One biased qubit and two modes with longitudinal and quadrature coupling

With Pauli matrices X, Y, Z and untruncated oscillators a and b, in units of a's quantum,
H = 0.25X + 1.5Z + a†a + b†b + Z(a + a†) + [0.6iYb† + h.c.].
Bound the ground energy E from below, by sums of squares and by constraints on the ground state's moments.

Bounds are rounded outwards (lower ones down, upper ones up). Gaps and percentages come from the printed numbers, unless stated otherwise.

H is real. A Ritz state with up to 12 quanta gives E ≤ −2.56004733, which is S ≈ 1.04 below the uncoupled level at −1.521. Dropping the squares A†A with A = Z + a and A†A with A = 0.6iY + b leaves −1.36 + 0.25X + 1.5Z, so E ≥ −2.8807, a gap of 0.31 S.

Any other squares A†A may be dropped too, if what remains acts on the qubit alone. Letting A combine a, a†, b, b† and qubit operators of the same symmetry gives −2.6106, closing 84% of that gap. Further terms in A, the best pair first, with the runners-up in brackets:
Xb and Xb†: −2.5728, 96% closed (in their place, the pair with Xa would reach about −2.5734 and that with iYa −2.5768).
Za and Za†: −2.56077, 99.8% closed (in their place, the pair with iYb would reach about −2.57075 and that with iYa −2.57102).

Pruned and rounded, such a certificate is H = R + Σ Qᵢⱼvᵢ†vⱼ, with Q positive semidefinite and given by its lower triangle:
v = (1, iY, Z, a, a†, Za, Za†, Xb, Xb†),
Q = [0.596; 0.058, 0.012; 0.641, 0.125, 1.705; −0.14, 0.033, 0.553, 0.585; 0.197, 0.033, 0.424, 0.109, 0.113; −0.171, −0.032, −0.476, −0.109, −0.11, 0.192; 0.194, 0.032, 0.419, 0.11, 0.109, −0.109, 0.11; −0.111, −0.02, −0.343, −0.067, −0.081, 0.067, −0.064, 0.954; 0.111, 0.02, 0.257, 0.081, 0.067, −0.064, 0.067, 0, 0.046].
Expanding reproduces H's terms with oscillators, for example:
Za: −0.171 + 0.194 + 0.553 + 0.424 = 1
iYb: −0.343 − 0.257 = −0.6
a†a: 0.585 + 0.113 + 0.192 + 0.11 = 1
b†b: 0.954 + 0.046 = 1
a: −0.14 + 0.197 − 0.476 + 0.419 = 0
Xa: −0.032 + 0.032 = 0
iYa: −0.033 + 0.033 = 0
Xb: −0.111 + 0.111 = 0
Zb: 0.02 − 0.02 = 0
a²: 0.109 − 0.109 = 0
What remains is R = −2.582, so E ≥ −2.582. This short version closes 93% of the first gap.

Allowing every A that is linear in the oscillators is the same as minimizing ⟨H⟩ over moments of degree 2 with all ⟨A†A⟩ ≥ 0, and gives −2.56016. An eigenstate also has ⟨[H, O]⟩ = 0, which that optimum violates. Of the most violated cases, these four gain most, with shares from unrounded bounds:
[H, Xa] = iY − Xa + 3iYa + 2i(Ya² + Ya†a) − 1.2(Zab − Zb†a) has the mean 0.0027. Imposed alone, it closes under 1% of what is left.
[H, iYb] = 0.6 + 3Xb − iYb − 0.5Zb + 2(Xab + Xa†b) has the mean −0.0015. Imposed alone, it closes under 1% of what is left.
[H, iYa] = X + 3Xa − iYa − 0.5Za + 2(Xa² + Xa†a) has the mean −0.0030. Imposed alone, it closes under 1% of what is left.
[H, Xb] = 0.6Z − Xb + 3iYb + 2i(Yab + Ya†b) − 1.2(Zb² − Zb†b) has the mean 6.8e-4. Imposed alone, it closes under 1% of what is left.
A ground state has ⟨O†[H, O]⟩ ≥ 0 as well, since O cannot lower its energy. The cases that limit the fourth moments are
O = a²: ⟨2Za†²a + 2a†²a²⟩ ≤ 0.
O = ab: ⟨0.6iYa†b†a + Za†b†b + 2a†b†ab⟩ ≤ 0.
O = b²: ⟨1.2iYb†²b + 2b†²b²⟩ ≤ 0.

In the table O runs over the products whose commutator fits the degree, and ⟨Oᵢ†[H, Oⱼ]⟩ is a positive matrix.
constraints | moments | lower bound | gap/S | time
degree 2: squares | 32 | −2.56016 | 1.1e-4 | 10 ms
and [H, O] | 32 | −2.560133 | 8.2e-5 | 10 ms
and O†[H, O] | 32 | −2.560133 | 8.2e-5 | 20 ms
degree 4: squares alone | 145 | −2.56016 | 1.1e-4 | 80 ms
and O†[H, O] for O = a², ab, b² | 145 | −2.5600556 | 8.0e-6 | 60 ms
and [H, O] | 145 | −2.5600529 | 5.4e-6 | 80 ms
and O†[H, O] | 145 | −2.56004734* | 9.6e-9 | 0.1 s
*Proved, but the solver was too inaccurate to tell whether these constraints give more.
Squares of degree 4 alone gain nothing, as their quartic terms cannot cancel. The solver's residuals are bounded with the ground state's ‖aᵏψ‖ ≤ 1 and ‖bᵏψ‖ ≤ 0.6ᵏ, which follow from taking those powers for O. Maximizing ⟨H⟩ under the last row's constraints gives E ≤ −2.5600470 with no trial state.

With ⟨H⟩ held below the Ritz bound, the sixth row encloses these moments of the equal mixture of ground states:
moment | first row's optimum (uncertified) | proved
⟨X⟩ | −0.077 | [−0.0772, −0.0771]
⟨Z⟩ | −0.981 | [−0.9816, −0.9815]
⟨Za⟩ | −0.968 | [−0.9686, −0.9685]
⟨iYb⟩ | 0.089 | [0.0882, 0.0883]
⟨a²⟩ | 0.968 | [0.9685, 0.9686]
⟨a†a⟩ | 0.964 | [0.9642, 0.9644]
⟨b†b⟩ | 0.010 | [0.0103, 0.0104]